Bounds on the strength of the ¹A₁ → ¹B₁ line of nitryl fluoride

Nitryl fluoride, O₂NF, is planar (yz), with N–F in that order along the twofold axis z. It has N–O = 1.18 Å, N–F = 1.46 Å and ∠ONF = 112°. Ĥ is the Coulomb Hamiltonian of 24 electrons (8 more are frozen) in 14 orbitals: 4a₁² 5a₁² 2b₂² 6a₁² 7a₁² 1b₁² 3b₂² 4b₂² 2b₁² 8a₁² 5b₂² 1a₂² of Hartree–Fock (RHF) in cc-pVDZ, and the lowest 2 of the 4 virtual combinations closest to the STO-3G space. Its rounded integrals define a finite-basis problem, not the continuum one. Energies are in mEh, with totals counted from E(RHF) = −303.430 Eh. The Fock levels are 4a₁ −1760 (39% on N), 5a₁ −1607 (65% on F), 2b₂ −1531 (64% on O), 6a₁ −972 (51% on O), 7a₁ −859 (58% on O), 1b₁ −837 (49% on N), 3b₂ −820 (76% on O), 4b₂ −709 (84% on F), 2b₁ −682 (81% on F), 8a₁ −581 (66% on O), 5b₂ −567 (93% on O), 1a₂ −534 (100% on O), 3b₁ 101 (51% on O) and 9a₁ 209 (47% on N). Percentages are uncertified weights of orbitals on sets of like atoms and, below, of vectors in excitations i → a of the RHF determinant (only the largest are listed). The active orbitals are then relaxed to minimize the mean energy of the two states below (CASSCF), and keep their names.

ψ₀ is the lowest of 861 ¹A₁ states and ψ₁ the lowest of 764 ¹B₁ states (in C₂v), ω above it. Bound T = |⟨ψ₁|Σx|ψ₀⟩|, with the sum over electrons, in bohr, and this component's oscillator strength f = ⅔ωT² (ω in Eh), given sharp floors under the next level of each symmetry. The trial pairs φ₀, φ₁ start from the determinant with RHF's occupations and its best combination of single excitations (rank 0/1), and are improved by the Ritz method in their Krylov spaces. Bounds are rounded outwards. Widths are taken from the printed bounds; other table entries, intermediate steps and diagnostics use unrounded values.

As an exception, the bounds on f come from the printed ones on T and ω. The sines s₀ and s₁ and the margin e are rounded up, and the percentage after “at least” down.

ψ₁ is 80% 8a₁ → 3b₁ and 9.2% 5b₂ 1a₂ → 3b₁². The second levels, rounded down and proved by untimed Cholesky factorizations, are β = 198 for ¹A₁ (59% 2b₁ → 3b₁) and 244 for ¹B₁ (82% 2b₁ → 9a₁). Filling the highest eigenvalues of x in these orbitals, 0.67, 0.65, 0.62, 0.57, 0, 0, 0, 0, 0, 0, −0.57 and −0.62, with 24 electrons gives ‖Σx‖ ≤ 2.7.

A trial state with mean energy E and spread σ is within an angle tan θ ≤ σ/(β − E) of its target; call the resulting sines s₀ and s₁. Let t = |⟨φ₁|Σx|φ₀⟩|, and let Δ_j = √(‖Σx φ_j‖² − t²) be the size of whatever else the operator makes of φ_j. Splitting each ψ along and across its φ, Cauchy–Schwarz puts T within e = s₁Δ₀ + s₀Δ₁ + s₀s₁‖Σx‖ of t cos θ₀ cos θ₁.

At Krylov 12, tan θ₀ ≤ 1.055/(198 + 111.445) and tan θ₁ ≤ 4.328/(244 − 112.846), so s₀ = 0.00341 and s₁ = 0.0330. There t = 0.05670, Δ₀ = 0.836 (70% 6a₁ → 3b₁ and 11% 7a₁ → 3b₁) and Δ₁ = 0.640 (50% 6a₁ 8a₁ → 3b₁² and 10% 7a₁ 8a₁ → 3b₁²). So e = 0.0330×0.836 + 0.00341×0.640 + 0.00341×0.0330×2.7 ≈ 0.0301, and T lies between 0.9995×0.05670 − e and 0.05670 + e, in [0.026, 0.087]. Temple's corrections σ²/(β − E) are 0.00360 and 0.143, which put ω in [224.14, 224.30] about E₁ − E₀ = 224.290.
trial pair | dimensions | ms | t | Δ₀ | Δ₁ | s₀ | s₁ | T | ω | f
rank 0/1 | 1/7 | 0.5 | 0.06550 | 0.839 | 0.645 | no bound, as E > β | – | – | – | –
Krylov 2 | 2/2 | 4 | 0.06698 | 0.826 | 0.632 | 0.581 | 0.933 | [0, 2.7] | [−327, 385] | ≤ 1.9
Krylov 4 | 4/4 | 7 | 0.06590 | 0.827 | 0.623 | 0.231 | 0.626 | [0, 1.2] | [149, 247] | [0, 0.24]
Krylov 6 | 6/6 | 11 | 0.06275 | 0.835 | 0.634 | 0.0815 | 0.294 | [0, 0.43] | [212, 228] | [0, 0.029]
Krylov 8 | 8/8 | 15 | 0.06020 | 0.836 | 0.639 | 0.0315 | 0.137 | [0, 0.21] | [222.0, 224.8] | [0, 0.0067]
Krylov 12 | 12/12 | 22 | 0.05670 | 0.836 | 0.640 | 0.00341 | 0.0330 | [0.026, 0.087] | [224.14, 224.30] | [0.0001, 0.0012]
Krylov 16 | 16/16 | 29 | 0.05574 | 0.836 | 0.640 | 0.000567 | 0.00735 | [0.049, 0.063] | [224.264, 224.272] | [0.00035, 0.00060]
Krylov 24 | 24/24 | 43 | 0.05576 | 0.836 | 0.640 | 1.33×10⁻⁵ | 0.000780 | [0.0551, 0.0565] | [224.270, 224.271] | [0.000453, 0.000478]

At Krylov 24, 99% of e comes from the upper state's angle alone; the upper state is 131 below its β, and the lower one 309. T's interval, of first order in the errors, is 2.5% of its middle wide, while ω's, of second order, is 0.00045%. This space has no diffuse or outer correlating orbitals, so the real line can lie far from the model's. The starting pair gives f = 0.000700, at least 46% too high.